The dipole moment μ_z of F₂CH⁺ from density matrices under an energy cap

F₂CH⁺ is planar (yz), with C–H in that order along the twofold axis z. It has C–F = 1.23 Å, C–H = 1.11 Å and ∠FCH = 121°. Ĥ is the Coulomb Hamiltonian of 8 electrons (16 more are frozen) in 8 orbitals: 1b₁² 4b₂² 1a₂² 6a₁² of Hartree–Fock (RHF) in cc-pVDZ, and the 4 virtual combinations closest to the STO-3G space. Its rounded integrals define a finite-basis problem, not the continuum one. Energies are in mEh, with totals counted from E(RHF) = −236.972 Eh. The Fock levels are 1b₁ −1120 (77% on F), 4b₂ −1024 (100% on F), 1a₂ −1020 (100% on F), 6a₁ −974 (59% on F), 2b₁ −186 (78% on C), 7a₁ 162 (45% on C), 5b₂ 309 (65% on C) and 8a₁ 320 (54% on C). Percentages are uncertified weights of orbitals on sets of like atoms and, below, of vectors in excitations i → a of the RHF determinant (only the largest are listed).

ψ is the lowest of 468 ¹A₁ states (in C₂v), and A is the dipole moment μ_z, Σqz over all charges q, about the centre of nuclear charge (in D). Operators are projected on these states. Enclose ⟨A⟩ in ψ by semidefinite programs over the 319 elements of the one- and two-electron density matrices, given the electron number N, the spin S and an upper bound U on the energy. Bounds are rounded outwards. Widths are taken from the printed bounds; other table entries, intermediate steps and diagnostics use unrounded values.

The one-electron matrix of A has the rounded eigenvalues −6.95, −1.97, −1.59, −0.99, 0.33, 0.86, 0.95, 1.08, and the frozen electrons add 1.85. Filling the unrounded ones from either end with 4 pairs gives A₋ = −21.2 ≤ A ≤ A₊ = 8.3. Shell by shell, RHF gives 1.851 (frozen electrons) + 2×0.566 (1b₁) + 2×0.859 (4b₂) + 2×0.952 (1a₂) − 2×1.775 (6a₁) ≈ 3.06. Every state has ⟨O†O⟩ ≥ 0 for O ~ aa (D), a†a† (Q) and a†a (G), and ⟨O†O + OO†⟩ ≥ 0 for aaa (T1) and a†aa (T2). For O ~ a†a that keep its spin and spatial symmetry, the eigenstate ψ also obeys 5 Brillouin equations ⟨[Ĥ, O]⟩ = 0 (B) and, being the lowest, stability, ⟨[O†, [Ĥ, O]]⟩ ≥ 0 (St). So ⟨A⟩ lies between the extremes of A over all density matrices that pass these tests and have ⟨Ĥ⟩ ≤ U; no gap is needed. With U = −32.77, from full CI, verified dual solutions give these intervals, whose widths are in units of 0.235, the distance from RHF's 3.055 to the uncertified true 2.820:
conditions | largest block | seconds | energy ≥ | ⟨A⟩ | width
D and occupations ≤ 2 | 13 | 0.42 | −4682 | [−12.5, 8.3] | 89
DQ | 13 | 0.52 | −201 | [−3.3, 4.6] | 34
DQG | 18 | 1.2 | −38.3 | [2.2, 3.4] | 5.1
DQG + B | 18 | 1.1 | −38.3 | [2.56, 2.94] | 1.6
DQG + T1 + T2 | 132 | 28 | −32.96 | [2.71, 2.92] | 0.89
DQG + T1 + T2 + B | 132 | 27 | −32.96 | [2.786, 2.849] | 0.27

B removes 68% of the DQG width. It cannot raise the energy bound, since the relaxed set is closed under orbital rotations. T1 and T2 take the distance from that bound to U from 5.53 to 0.19, for which a square-root law predicts a width of 1.2×√(0.19/5.53) ≈ 0.22; it is 0.21. Keeping occupations between 0 and 2, DQG + B gives [2.47, 2.97] without D, [2.35, 2.97] without Q and [−2.8, 3.3] without G.

On states of this N and S, with the squares O†O sorted by O's spin, the DQG certificates read, with rounded multipliers, A − 2.2 ⪰ 0.0530(U − Ĥ) + squares, whose mean in ψ includes 51% from singlet G, 20% from triplet G and 14% from singlet D; and 3.4 − A ⪰ 0.0468(U − Ĥ) + squares, whose mean in ψ includes 46% from singlet G, 25% from singlet D and 17% from triplet G. DQG's extreme one-electron density matrices (uncertified) differ most in:
element | of A | at the minimum | in ψ | at the maximum
6a₁–7a₁ | 1.82 | −0.060 | 0.017 | 0.094
1b₁–2b₁ | 1.14 | −0.140 | −0.068 | −0.006
6a₁–8a₁ | 0.95 | −0.070 | −0.031 | 0.005
2b₁ | −1.46 | 0.044 | 0.026 | 0.021
The minimum has |⟨[Ĥ, O]⟩| = 150 for the rotation of 6a₁ into 7a₁, and a violated doublet T2 condition, led by a†(1a₂) a(1b₁) a(2b₁). The maximum has |⟨[Ĥ, O]⟩| = 140 for the rotation of 6a₁ into 7a₁, and a violated doublet T2 condition, led by a†(1a₂) a(1b₁) a(2b₁).

Looser caps give these intervals, beside the extremes over genuine states under the same cap:
cap U | all ¹A₁ states (uncertified) | DQG | DQG + B | DQG + B + St
none | – | [−21.2, 8.3] | [−19.5, 7.0] | [−14.9, 4.8]
0 (RHF) | [1.4, 4.0] | [1.2, 4.1] | [2.1, 3.2] | [2.1, 3.2]
−31.3 (CISD) | [2.53, 3.10] | [2.1, 3.4] | [2.53, 2.96] | [2.53, 2.96]
−32.77 (full CI) | [2.795, 2.845] | [2.2, 3.4] | [2.56, 2.94] | [2.56, 2.94]

Under the RHF and CISD caps, DQG + B gives a narrower interval than perfect knowledge of which density matrices belong to states would. With no cap, B and St leave 67% of DQG's interval, and B alone 90%. The RHF value, 3.0551, is first excluded by DQG + B, and DQG + T1 + T2 + B proves that correlation in this space lowers ⟨A⟩ by 0.206 to 0.270 D. ⟨A⟩ is positive, as DQG is the first to prove.